Stability against breakup of charges (+4, +3, −3, −3) of masses (2, 2, 1, 1)

Four point charges move in continuous three-dimensional space, with H = Σ pᵢ²/2mᵢ + Σᵢ<ⱼ qᵢqⱼ/rᵢⱼ and ħ = 1. Particles 1 to 4 have charges +4, +3, −3, −3 and masses 2, 2, 1, 1. E is the bottom of the spectrum, at zero total momentum, with identical particles symmetric in space. Labels such as 13 name groups of particles. Is there a bound state, and by how much?

All bounds are rounded outwards (lower ones down, upper ones up), with T and the required −V rounded up. Percentages come from the printed numbers and, except the first trial function's, are rounded down.

By the HVZ theorem the continuum starts at the lowest breakup into two fragments. A trial energy proves binding only against lower bounds on those. A fragment with no attraction counts as 0, and a pair with attraction −g/r and ν = 1/mᵢ + 1/mⱼ has −g²/(2ν). Triples are bounded below by a verified local energy (Barta) or by their pairs. Upper bounds come from Gaussians or from their own breakups. Rounded outwards:
13, 14: g = 12, ν = 1.5, energy −48
23, 24: g = 9, ν = 1.5, energy −27
123, 124: [−48.090, −48.000], not shown to be below its pair 13
134: [−58.908, −58.753], at least 22% below its pair 13
234: [−28.384, −28.217], at least 4.5% below its pair 23

The breakups, up to symmetry, are:
fragments | their charges | energy
13 + 24 | +1, 0 | −75
134 + 2 | −2, +3 | [−58.908, −58.753]
123 + 4 | +4, −3 | [−48.090, −48.000]
234 + 1 | −3, +4 | [−28.384, −28.217]
12 + 34 | +7, −6 | 0
The lowest is 13 + 24.

A first trial function is exp(−Σ aᵢⱼrᵢⱼ²), with a₁₃ = a₁₄ = 9.4, a₂₃ = a₂₄ = 3.1 and the rest zero. Its kinetic energy is (3/2)Σaν ≈ (3/2)(2 × 9.4 × 1.5 + 2 × 3.1 × 1.5) ≈ 56.3. Each ⟨1/r⟩ is √(8/(πΩ)), where Ω is the pair's resistance in a network of conductances aᵢⱼ: Ω₁₂ = 0.2145, Ω₁₃ = Ω₁₄ = 0.09319, Ω₂₃ = Ω₂₄ = 0.2013, Ω₃₄ = 0.1600. The potential energy is 12 × 3.446 − 24 × 5.227 − 18 × 3.557 + 9 × 3.989 ≈ −112.2. The total, about −55.9, is 25% short of −75.000.

Sums of such Gaussians, symmetrized and with every aᵢⱼ locally optimized as a random search adds terms, under a growing cap on their widths, give in ball arithmetic the upper bounds U. Margins are relative, and rounded down.
Gaussians | U | margin below −75.000 | seconds
1 | −64.0 | −14.7% | 0.03
3 | −73.4 | −2.14% | 0.1
8 | −77.0 | 2.66% | 0.3
20 | −78.133 | 4.17% | 0.9
60 | −78.368 | 4.49% | 3.0
200 | −78.387 | 4.51% | 13

U first passes −75.000 with eight Gaussians. The system is bound, by at least 3.38. A separate splitting of H into triples gives E ≥ −87.31, so the binding energy is at most 12.4.

In the last trial state (⟨1/r⟩ is rounded so as to raise the energy, and ⟨r⟩ is uncertified):
pairs | qᵢqⱼ | ⟨1/r⟩ | ⟨r⟩ | ⟨r⟩ of the pair alone
12 | +12 | 3.0895 | 0.409 | –
13, 14 | −12 | 5.9757 | 0.280 | 0.188
23, 24 | −9 | 4.4770 | 0.342 | 0.250
34 | +9 | 3.3510 | 0.400 | –
Its potential energy is thus V ≤ −156.76, and its kinetic energy is found to be T ≤ 36.141/m₁ + 17.676/m₂ + 25.740/m₃ + 25.740/m₄. For other masses the same state, best dilated, gives E ≤ −V²/(4T). That proves binding if it's below each breakup whose fragments don't have opposite charges, since a 1/r tail binds any that do. For example:
change | T | E ≤ | those breakups ≥ | verdict
m₁ × 0.8 | 82.907 | −74.10 | −71.31 (13 + 24) | bound
m₁ × 1.25 | 74.775 | −82.15 | −78.43 (13 + 24) | bound
m₂ × 0.8 | 80.598 | −76.22 | −72.93 (13 + 24) | bound
m₂ × 1.25 | 76.621 | −80.17 | −76.93 (13 + 24) | bound
m₃ × 0.8 | 84.824 | −72.42 | −71.15 (14 + 23) | bound
m₃ × 1.25 | 73.241 | −83.87 | −82.39 (13 + 24) | bound
m₃ and m₄ × 0.8 | 91.259 | −67.31 | −64.29 (13 + 24) | bound
m₃ and m₄ × 1.25 | 68.093 | −90.22 | −86.54 (13 + 24) | bound
At the original masses it's enough that −V ≥ 153.36 > √(4 × 78.389 × 75.000). The repulsions add up to at most 67.24 and can only raise thresholds, so they could all be 5.0% stronger.

Suppose that only one level of the trial state's symmetry lay below ρ = −75.000, which isn't proved. With the state's variance of 119 and ρ − U ≥ 3.38, Temple's inequality would give E ≥ −78.38724 − 119/3.38 ≥ −113.6, no better than −87.31. A further calculation, which weights the residual by the inverse kinetic energy (Lehmann and Goerisch), would give −78.4254. Without the hypothesis, this shows only that some level lies between that value and ρ.